The Neumann gap of a polyomino of 20 squares

· · A B C D · ·
· · · E F G H I
J · K L M N O P
Q R S · · · T ·

With ∂ψ/∂n = 0 on the boundary of these 20 unit squares, the continuum −∇² has λ₁ = 0. Bound λ₂. Refine the bounds with high-order elements.

Bounds are rounded outwards (lower ones down, upper ones up). Widths come from the printed bounds.

Let m be the mean of ψ on a square. Over adjacent pairs, Σ(m − m′)² ≤ ∫|∇ψ|², and the variance within the squares is at most ∫|∇ψ|²/π². Adding the variances between and within them gives 1/λ₂ ≤ 1/a + 1/π², where a is the gap of the squares' graph Laplacian.

Dropping BE, DG, EL, GN, HO and IP leaves a tree. Join every pair of squares by its path. By Cauchy–Schwarz, 20/a is at most the largest total length of the paths through one link.

link | smaller side | sizes | each side's summed distances to it | total length
FM | ABCDEFGHI | 9, 11 | 15, 30 | 9×11 + 11×15 + 9×30 = 534
LM | JKLQRS | 6, 14 | 15, 33 | 6×14 + 14×15 + 6×33 = 492
KL | JKQRS | 5, 15 | 10, 47 | 5×15 + 15×10 + 5×47 = 460
KS | JQRS | 4, 16 | 6, 62 | 4×16 + 16×6 + 4×62 = 408
RS | JQR | 3, 17 | 3, 78 | 3×17 + 17×3 + 3×78 = 336
MN | NOPT | 4, 16 | 5, 45 | 4×16 + 16×5 + 4×45 = 324
CF | ABCD | 4, 16 | 4, 48 | 4×16 + 16×4 + 4×48 = 320
NO | OPT | 3, 17 | 2, 61 | 3×17 + 17×2 + 3×61 = 268
FG | GHI | 3, 17 | 3, 50 | 3×17 + 17×3 + 3×50 = 252
QR | JQ | 2, 18 | 1, 95 | 2×18 + 18×1 + 2×95 = 244
GH | HI | 2, 18 | 1, 67 | 2×18 + 18×1 + 2×67 = 188
BC | AB | 2, 18 | 1, 65 | 2×18 + 18×1 + 2×65 = 184
JQ | J | 1, 19 | 0, 113 | 19 + 113 = 132
HI | I | 1, 19 | 0, 85 | 19 + 85 = 104
AB | A | 1, 19 | 0, 83 | 19 + 83 = 102
OP | P | 1, 19 | 0, 79 | 19 + 79 = 98
OT | T | 1, 19 | 0, 79 | 19 + 79 = 98
CD | D | 1, 19 | 0, 67 | 19 + 67 = 86
EF | E | 1, 19 | 0, 55 | 19 + 55 = 74

So a ≥ 10/267 and λ₂ ≥ 0.0373. The full Laplacian has the diagonal (1, 3, 3, 2, 3, 4, 4, 3, 2, 1, 2, 3, 3, 3, 4, 2, 2, 2, 2, 1). With 0.0807 taken off it, the pivots are 0.919, 1.83, 2.37, 1.50, 2.21, 2.62, 2.52, 2.52, 1.52, 0.919, 1.92, 1.75, 1.42, 1.08, 1.68, −0.131, 0.832, 0.717, 2.71, 0.00046. Only P's is negative, so a > 0.0807 and λ₂ ≥ 0.0800. From above, try a bilinear ψ with these corner values:

  ·   ·  −3  −3  −4  −5  −6   ·   ·
  ·   ·  −3  −3  −3  −5  −7 −10 −10
 24  24   8   3  −1  −5  −8 −10 −11
 23  22  13   8   0  −5  −9 −10 −11
 23  20  15  13   ·   · −10 −10   ·

Summed from A to T, ∫|∇ψ|² = (0 + 4 + 16 + 16 + 136 + 64 + 40 + 40 + 4 + 16 + 300 + 286 + 124 + 76 + 16 + 6 + 34 + 310 + 156 + 4)/6 = 824/3, ∫ψ² = (324 + 382 + 658 + 1198 + 100 + 472 + 1426 + 2776 + 3784 + 19468 + 2454 + 364 + 334 + 1678 + 3088 + 3972 + 17440 + 11176 + 5478 + 3424)/36 = 19999/9 and ∫ψ = 1/2. Without its mean, ψ gives λ₂ ≤ 0.124. On triangles of diameter h, Crouzeix–Raviart elements with Liu's correction, and conforming linear ones, give these lower and upper bounds:

h | edges | lower | upper | width/upper | time
1 | 135 | 0.094 | 0.124 | 24% | 10 ms
1/2 | 510 | 0.101 | 0.114 | 11% | 30 ms
1/4 | 1980 | 0.1046 | 0.1094 | 4.4% | 50 ms
1/8 | 7800 | 0.1059 | 0.1079 | 1.9% | 0.4 s (also bounding λ₃ to λ₆)

The finest mesh also proves λ₃ ≥ ρ = 0.315. For a normalized trial state u of energy Λ < ρ and a field σ with div σ = −Λu and σ·n = 0 on the walls, let η² = ∫|σ − ∇u|². Lehmann–Goerisch gives 1/λ₂ ≤ 1/Λ + ρη²/(Λ²(ρ − Λ)).

degree | triangles | η² | lower | upper Λ | width/upper | time
2 | 80 | 0.00364 | 0.1041 | 0.1095 | 4.9% | 20 ms
3 | 272, graded | 4.6×10⁻⁵ | 0.106850 | 0.106920 | 0.065% | 50 ms
4 | 464, graded | 1.3×10⁻⁶ | 0.1068852 | 0.10688724 | 0.0019% | 0.1 s